A massless particle in a harmonic trap with a Gaussian plug in one dimension: local-energy bounds for a nonlocal operator

In the continuum in one dimension (ħ = c = 1), H = |p| + V(r), where |p| = √(−∇²), r = |x| and V = r²/2 + e^(−2r²). Bound the lowest level E for even parity and odd parity. Gaps are relative to the kinetic energy.

Bounds are rounded outwards (lower ones down, upper ones up). Gaps come from the printed numbers.

Dividing out x turns the odd sector into the radial problem in D = 3 dimensions, and the even one has D = 1. The kernel of |p| is negative off the diagonal, so Barta's inequality survives: E ≥ inf L, with L = V + (|p|ψ)/ψ, for any positive ψ. Take ψ = z^h Q(z), with z = a²/(a² + r²), h = (D + 1)/2 and a polynomial Q. Since z^h is the Poisson kernel, |p| acts on it by a derivative in a, and further derivatives give |p|z^(h+j) = z^h Tⱼ(z)/a, with T₀ = 2hz − 1 and Tⱼ₊₁ = Tⱼ + [Tⱼ/2 − (1 − z)(hTⱼ + zTⱼ′)]/(h + j). For each number of terms, a is chosen anew and linear programs choose Q, which is rounded to integers, and interval arithmetic proves each infimum. The tables show L at a few radii, the Ritz upper bound from the same functions, and the gap between the two bounds.

For even parity, D = 1, and the recursion starts with T₀ = −1 + 2z, T₁ = −1/2 − 2z + 4z², T₂ = −3/8 − 3z/4 − 3z² + 6z³ and T₃ = −5/16 − z/2 − z² − 4z³ + 8z⁴.
- a = 2 and Q = 1 give L = V + (−1 + 2z)/2 ≥ 0.93, tightest at r ≈ 0.95. This ψ has ⟨|p|⟩ = 1/4 and ⟨V⟩ ≈ 2.35922.
- a = 1.2 and Q = 8 − 5z give L = V + (−55 + 260z − 200z²)/(12Q) ≥ 1.1, tightest at r ≈ 0.98.
- a = 1.5 and Q = 1 + 8153z − 6192z² give L = V + (−3511 − 23320z + 102376z² − 74304z³)/(3Q) ≥ 1.21, tightest at r ≈ 0 and 1.2.
- a = 2 and Q = 3 − 30z + 122z² − 82z³ give L = V + (−65 + 124z − 3232z² + 8480z³ − 5248z⁴)/(16Q) ≥ 1.282, tightest at r ≈ 0 and 1.2.
- a = 2 and Q = 1 + 1172z − 9098z² + 48039z³ − 58117z⁴ + 20167z⁵ give L ≥ 1.3131, tightest at r ≈ 0 and 0.85.
terms | L(0.15) | L(0.4) | L(0.8) | L(1.5) | L(4) | lower | upper | gap | lower bound's time
1 | 1.462 | 1.268 | 0.960 | 1.276 | 7.700 | 0.93 | 2.6093 | 370% | 5 ms
2 | 1.160 | 1.211 | 1.133 | 1.357 | 7.617 | 1.1 | 1.5336 | 96% | 0.2 s
3 | 1.240 | 1.331 | 1.282 | 1.286 | 6.184 | 1.21 | 1.3322 | 27% | 0.2 s
4 | 1.296 | 1.334 | 1.312 | 1.304 | 2.381 | 1.282 | 1.3175 | 7.8% | 0.2 s
6 | 1.3144 | 1.3171 | 1.3133 | 1.3194 | 1.4752 | 1.3131 | 1.31576 | 0.59% | 0.4 s
With up to eight terms Ritz reaches 1.31575, which leaves a gap of 0.58% of the kinetic energy, itself about 0.454.

For odd parity, D = 3, and the recursion starts with T₀ = −1 + 4z, T₁ = −1/4 − 2z + 6z², T₂ = −1/8 − z/2 − 3z² + 8z³ and T₃ = −5/64 − z/4 − 3z²/4 − 4z³ + 10z⁴.
- a = 1.5 and Q = 1 give L = V + (−2 + 8z)/3 ≥ 1.73, tightest at r ≈ 1.3. This ψ has ⟨|p|⟩ = 1 and ⟨V⟩ ≈ 1.3249.
- a = 1.2 and Q = 7 − 5z give L = V + (−115 + 760z − 600z²)/(24Q) ≥ 1.83, tightest at r ≈ 1.3.
- a = 3 and Q = 5 − 21z + 24z² give L = V + (−11 + 200z − 792z² + 768z³)/(12Q) ≥ 1.91, tightest at r ≈ 1.2.
- a = 2 and Q = 2 − 23z + 95z² − 64z³ give L = V + (−25 + 180z − 3000z² + 8128z³ − 5120z⁴)/(16Q) ≥ 2.016, tightest at r ≈ 0 and 1.4.
- a = 2 and Q = 63 − 520z + 1144z² + 2171z³ − 4398z⁴ + 1767z⁵ give L ≥ 2.0615, tightest at r ≈ 0.86 and 1.7.
terms | L(0.2) | L(0.6) | L(1.2) | L(3) | L(6) | lower | upper | gap | lower bound's time
1 | 2.90 | 2.30 | 1.74 | 4.37 | 17.49 | 1.73 | 2.325 | 53% | 7 ms
2 | 2.04 | 2.18 | 1.84 | 4.36 | 17.47 | 1.83 | 2.248 | 37% | 0.1 s
3 | 2.65 | 2.24 | 1.92 | 2.33 | 18.16 | 1.91 | 2.096 | 16% | 0.2 s
4 | 2.048 | 2.111 | 2.025 | 2.589 | 14.87 | 2.016 | 2.0649 | 4.3% | 0.3 s
6 | 2.0628 | 2.0628 | 2.0631 | 2.0693 | 16.50 | 2.0615 | 2.06371 | 0.20% | 0.4 s
With up to eight terms Ritz reaches 2.06370, which leaves a gap of 0.19% of the kinetic energy, itself about 1.13.

The step from even parity to odd parity is between 0.7457 and 0.7506.